Moment hierarchy for the spin-1/2 XXZ model on the pendant-spin trillium lattice, J = (1, 1), Δ = 2

Spins 1/2 with Pauli matrices X, Y, Z sit on the infinite trillium lattice with one extra site hanging from every site. Its 3D cell has eight sites (A1 to A4, B1 to B4), and A2(0,0,−1) is A2 shifted by (0,0,−1) cells. Each cell's 16 bonds form two symmetry classes:
class 1, J₁ = 1: A1–A2, A1–A2(0,0,−1), A1–A3, A1–A3(0,1,0), A1–A4, A1–A4(1,0,0), A2–A3, A2–A3(1,0,0), A2–A4(1,0,1), A2–A4(1,−1,1), A3–A4(0,−1,0), A3–A4(0,−1,1) (making a connected net)
class 2, J₂ = 1: A1–B1, A2–B2, A3–B3, A4–B4 (to the pendant sites, making dimers)
H = Σ J (XᵢXⱼ + YᵢYⱼ + Δ ZᵢZⱼ) counts each bond once, with Δ = 2. Bound the ground-state energy per site, e.

Bounds and proved ranges are rounded outwards (lower ends down, upper ends up). Gaps and percentages come from the printed numbers.

Let t₁, t₂ be the means of ⟨XX + YY⟩ over each class and z₁, z₂ those of ⟨ZZ⟩ over each class. Then e = 1.5 t₁ + 0.5 t₂ + 3z₁ + z₂. Averaged over spin rotations about z, a bond has ⟨XX⟩ = ⟨YY⟩ = t/2. One bond splits into blocks with ZZ = −1 and 1, with levels −4, 0, 2. Term by term, e ≥ −2 × 4 = −8.0000.

Any state bounds e from above. These repeat a unit along the given cell vectors, perhaps with commuting or disjoint gates on top, so that interval arithmetic can evaluate them on the infinite lattice.
optimized unit | repeated by | e ≤
24 unentangled spins | (1,0,0) (0,1,0) (0,0,3) | −2.0227
16 spins with 32 commuting gates exp(−iθSᶻSᶻ), one a bond, in local axes | (1,0,0) (0,1,0) (0,0,2) | −2.5139
one 16-site cluster | (1,0,0) (0,1,0) (0,0,2) | −2.5082
one 16-site cluster joined by two 4-site gates | (1,0,0) (0,1,0) (0,0,2) | −2.5512

The matrix ⟨P†Q⟩ over any list of operators is positive semidefinite in every state. A ground state averaged over symmetries keeps its energy, so entries can be equated under translations and 24 point operations, and many vanish or coincide by spin symmetries and time reversal. Optimizing over the remaining entries, or moments, is a semidefinite program, whose dual certificate is verified in interval arithmetic. Lists are centred on A1 and B1, with 1 included, and reach is the sum of an operator's sites' distances from the centre, in bonds. For example, with A1, A2, B1, A3 as sites 0 to 3, the matrix's real part includes
P \ Q | X₀ | X₁ | X₂ | iZ₀Y₂ | iZ₀Y₃
X₀ | 1 | (1/2)t₁ | (1/2)t₂ | (1/2)t₂ | (1/2)t₁
X₁ | (1/2)t₁ | 1 | ⟨X₁X₂⟩ | 0 | 0
X₂ | (1/2)t₂ | ⟨X₁X₂⟩ | 1 | −z₂ | 0
iZ₀Y₂ | (1/2)t₂ | 0 | −z₂ | 1 | ⟨X₁X₂⟩
iZ₀Y₃ | (1/2)t₁ | 0 | 0 | ⟨X₁X₂⟩ | 1

rung | operators added (how many at each centre) | moments | e ≥ | relative gap to −2.5512 | uncertified t₁, t₂, z₁, z₂ | seconds
1 | X, Y, Z to reach 1 (24+6); H's own bond strings to reach 1 (21+3) | 12 | −3.2338 | 27% | −0.40, −1.22, −0.38, −0.87 | <0.1
2 | X, Y, Z to reach 3 (330+114); H's own bond strings to reach 2 (30+3) | 273 | −3.2065 | 26% | −0.43, −1.42, −0.33, −0.85 | 0.3
3 | other Pauli strings on bonds to reach 2 (60+6) | 293 | −2.9247 | 15% | −0.31, −1.18, −0.33, −0.88 | 0.3
4 | products of spins two steps apart to reach 2 (432+54) | 1363 | −2.8898 | 13% | −0.30, −1.23, −0.31, −0.87 | 2
5 | X, Y, Z to reach 4 (732+330); H's own bond strings to reach 3 (120+21); other Pauli strings on bonds to reach 4 (402+60) | 4446 | −2.8692 | 12% | −0.29, −1.19, −0.32, −0.88 | 32

Starting from rung 4's −2.8898, each group of operators is either dropped or extended by one shell, and the extensions' gains were used to choose rung 5:
operators | e ≥ if dropped | next reach (how many) | moments | e ≥ if extended
X, Y, Z | −2.9264 | 4 (732+330) | 1703 | −2.8733
H's own bond strings | −2.9336 | 3 (120+21) | 2182 | −2.8890
other Pauli strings on bonds | −2.9342 | 3 (240+42) | 2344 | −2.8768
products of spins two steps apart | −2.9247 | not run | – | –
Dropping other Pauli strings on bonds costs most, 0.0444 or 13% of that rung's gap. Of the extensions that were run, that of X, Y, Z gains most, 0.0165 or 4.9% of that rung's gap.

Rung 5 raises the −8.0000 found by hand to −2.8692, with a separate certificate that isn't printed. So −2.8692 ≤ e ≤ −2.5512, which is 0.5285 to 0.8465 below the unentangled state's −2.0227. Diagonalizing 16 sites with periods (1,1,0) (1,0,1) (0,1,1) gives an uncertified −2.5300, which the upper bound rules out for the infinite lattice. Minimizing and maximizing a mean under rung 4 and e ≤ −2.5512 bounds it too.
symmetry-averaged mean | rung 5, uncertified | best trial state | proved range
t₁ | −0.290 | −0.162 | −0.554 to 0.052
t₂ | −1.189 | −1.119 | −1.843 to −0.311
z₁ | −0.318 | −0.266 | not run
z₂ | −0.884 | −0.950 | ≤ −0.415
XX on A1–B2 (2 steps) | 0.081 | not run | −0.098 to 0.224
XX on A1–A2(−1,0,0) (2 steps) | 0.014 | not run | −0.112 to 0.131
XX on A1–B2(−1,0,0) (3 steps) | −0.010 | not run | −0.225 to 0.216
XX on A1–B2(0,1,0) (3 steps) | −0.010 | not run | not run
XX on A1–B2(1,0,0) (4 steps) | 0.021 | not run | not run

At other values of Δ, rung 4 and a state with commuting gates, its repeating unit and angles chosen afresh for each row, give these bounds, beside the rung's uncertified means:
Δ | e ≥ | e ≤ | relative gap | t₁ | t₂ | z₁ | z₂ | XX on A1–B2
0.5 | −1.7543 | −1.5206 | 15% | −0.51 | −1.48 | −0.13 | −0.56 | 0.22
1 | −2.0413 | −1.7279 | 18% | −0.43 | −1.43 | −0.21 | −0.72 | 0.17
1.5 | −2.4403 | −2.1010 | 16% | −0.33 | −1.22 | −0.31 | −0.84 | 0.10
2.5 | −3.3478 | −2.8470 | 18% | −0.28 | −1.23 | −0.32 | −0.90 | 0.08
3 | −3.8144 | −3.2986 | 16% | −0.25 | −1.22 | −0.32 | −0.92 | 0.07
4 | −4.7683 | −4.2324 | 13% | −0.21 | −1.20 | −0.33 | −0.95 | 0.05